Casimir bounds for Cu₁₂ as a triangulated polyhedron with 12 vertices

All 12 sites are Cu²⁺ (s = 1/2). H = Σ J Sᵢ·Sⱼ over 30 bonds (model values, cm⁻¹):
J = 100 on the path 1–2–…–12, 1–3, 1–4, 2–4, 2–10, 2–12, 3–5, 3–8, 3–12, 4–7, 4–10, 5–7, 5–8, 6–8, 7–9, 7–10, 8–12, 9–11, 9–12, 10–12
Bound E₀, the lowest of its 4096 energies, by splitting H into solvable pieces.

Bounds are rounded outwards (lower ones down, upper ones up). Gaps, the slack and its shares come from the printed numbers.

If H is a sum of pieces, E₀ is at least the sum of their lowest eigenvalues. S(A) sums the spins on the sites A, so S(A)² = Σ s(s+1) + 2Σ Sᵢ·Sⱼ. Two such spins of sizes a and b, coupled to c (written a ⊗ b → c), have S(A)·S(B) = [c(c+1) − a(a+1) − b(b+1)]/2. Images are under the 6 symmetries generated by (3 4)(7 8)(10 12) and (1 6 11)(2 5 9)(3 7 12 4 8 10).

Minimizing each bond, E₀ ≥ −30×100×(1/2)×(1/2 + 1) = −2250. That would need S₃·S(1,2,4,5,8,12) = −6×0.75 = −4.5, below its minimum −2.

A star is a site with some of its neighbours. A linear program shares the couplings among stars:
  50 S₃·S(1,2,4,5,8,12) ≥ −50×(1/2)×(3 + 1) = −100 [6 images]
  50 S₂·S(1,3,4,10,12) ≥ −50×(1/2)×(5/2 + 1) = −87.5; likewise S₅·S(3,4,6,7,8) and S₉·S(7,8,10,11,12)
  50 S₁·S(2,3,4) ≥ −50×(1/2)×(3/2 + 1) = −62.5; likewise S₆·S(5,7,8) and S₁₁·S(9,10,12)
Pairs in several pieces get their full J: 2×50 = 100 on 1–2, 1–3, 2–3, 2–10, 3–4, 3–8 (and pairs equivalent by symmetry). So E₀ ≥ −6×100 − 3×87.5 − 3×62.5 = −1050. No weights do better: ⟨Sᵢ·Sⱼ⟩ = −0.75 on 1–2; −0.25 on 1–3, 2–3, 2–10, 3–4; −0.5 on 3–8 (and images) obeys all such inequalities at this energy. But it makes S(3,8,12)² = 2.25 + 2×(−3×0.5) = −0.75, below its minimum 0.75.

Adding triangles and tetrahedra:
  25 S(1,2,3)² ≥ 25×(1/2)×(3/2) = 18.75; likewise S(1,2,4)², S(5,6,7)², S(5,6,8)², S(9,10,11)² and S(9,11,12)²
  25 S(1,3,4)² ≥ 25×(1/2)×(3/2) = 18.75; likewise S(6,7,8)² and S(10,11,12)²
  25 S(2,3,12)² ≥ 25×(1/2)×(3/2) = 18.75; likewise S(2,4,10)², S(3,5,8)², S(4,5,7)², S(7,9,10)² and S(8,9,12)²
  25 S(2,10,12)² ≥ 25×(1/2)×(3/2) = 18.75; likewise S(3,4,5)² and S(7,8,9)²
  25 S(3,8,12)² ≥ 25×(1/2)×(3/2) = 18.75; likewise S(4,7,10)²
Pairs in several pieces get their full J: 2×50 = 100 on 1–2, 1–3, 2–3, 2–10, 3–4, 3–8 (and pairs equivalent by symmetry). Subtract the squares' s(s+1) terms, 1500×0.75 = 1125. So E₀ ≥ 6×18.75 + 3×18.75 + 6×18.75 + 3×18.75 + 2×18.75 − 1125 = −750. Bicliques such as S(2,3)·S(1,4,12) gain nothing.

Any state's mean energy bounds E₀ from above. A collinear state with 3, 4, 6, 9, 10 down frustrates 1–2, 2–12, 3–4, 4–10, 5–7, 5–8, 7–8, 8–12, 9–10, 11–12 and gives −20×25 + 10×25 = −250. In a coupled state Sᵢ acts as gᵢS(A) (projection theorem), with g = 1 at first. Joining A to B adds the energy K times the product S(A)·S(B), where K = Σ J gᵢgⱼ over the bonds between them:
  Align S(1,12) to 1: g = 1/2.
  Align S(2,3) to 1: g = 1/2, inner bonds 100×0.25 = 25.
  Align S(5,10) to 1: g = 1/2.
  Align S(7,8) to 1: g = 1/2, inner bonds 100×0.25 = 25.
  S₄ with S(5,10), 1/2 ⊗ 1 → 1/2: product (0.75 − 0.75 − 2)/2 = −1, K = 2×100×(1/2) = 100, energy −100; g scales by (0.75 − 1)/0.75 = −1/3 and 4/3.
  S₆ with S(7,8), 1/2 ⊗ 1 → 1/2: product (0.75 − 0.75 − 2)/2 = −1, K = 2×100×(1/2) = 100, energy −100; g scales by (0.75 − 1)/0.75 = −1/3 and 4/3.
  S(1,12) with S(2,3), 1 ⊗ 1 → 0: product (0 − 2 − 2)/2 = −2, K = 4×100×(1/2)×(1/2) = 100, energy −200.
  S(6,7,8) with S₁₁, 1/2 ⊗ 1/2 → 1: product (2 − 0.75 − 0.75)/2 = 0.25, K = 0, energy 0; g scales by 1/2 and 1/2.
  S(6,7,8,11) with S₉, 1 ⊗ 1/2 → 1/2: product (0.75 − 2 − 0.75)/2 = −1, K = 2×100×(1/3) + 100×(1/2) = 350/3, energy −350/3; g scales by (2 − 1)/0.75 = 4/3 and −1/3.
  S(4,5,10) with S(6,7,8,9,11), 1/2 ⊗ 1/2 → 0: product (0 − 0.75 − 0.75)/2 = −0.75, K = 100×(−1/3)×(4/9) + 100×(−2/9)×(2/3) + 3×100×(4/9)×(2/3) + 100×(−1/3)×(2/3) + 100×(2/3)×(2/3) = 2200/27, energy −550/9.
So E₀ ≤ 2×25 − 2×100 − 200 − 350/3 − 550/9 = −4750/9, with S = 0.

method | certified E₀ | relative gap to −589.38
30 bonds | ≥ −2250.00 | 282%
+ 432 stars | ≥ −1050.00 | 78%
+ 26 triangles and tetrahedra | ≥ −750.00 | 27%
+ 57 bicliques | ≥ −750.00 | 27%
+ mixtures of S(A)², S(B)², S(A)·S(B) on pairs, ≤ 6 connected sites, stars or bicliques (0.2 s) | ≥ −651.22 | 10%
SDP, ⟨O†O⟩ ≥ 0 for O linear in the spins (14 moments, <0.1 s) | ≥ −900.01 | 53%
SDP, O quadratic (278 moments, 0.4 s) | ≥ −610.41 | 3.6%
collinear | ≤ −250.00 | 58%
coupled | ≤ −527.77 | 10%
diagonalization (blocks ≤ 297, <0.1 s) | −589.39 to −589.38 | 0

Uncertified ⟨Sᵢ·Sⱼ⟩, averaged over images, in the ground state (coupled state in brackets): −0.261 (−0.296) on 1–2, −0.348 (−0.306) on 1–3, 0.002 (−0.005) on 2–3, −0.352 (−0.278) on 2–10, 0.078 (0.083) on 3–4, −0.193 (−0.185) on 3–8. The last split's slack, −589.38 + 750 = 160.62, divides among its pieces by how far their means in that state (from unrounded correlations) exceed their minima:
piece | mean | minimum | share with images
25 S(2,3,12)² | 29.1 | 18.75 | 39%
25 S(1,2,3)² | 25.9 | 18.75 | 27%
25 S(1,3,4)² | 25.3 | 18.75 | 12%
25 S(2,10,12)² | 25.0 | 18.75 | 12%
25 S(3,8,12)² | 27.3 | 18.75 | 11%
Rounding makes the shares total 101%.

Diagonalization finds S = 0 for the ground state. It puts other total spins, led by 1, above −522.50, so at least 66.88 cm⁻¹ higher.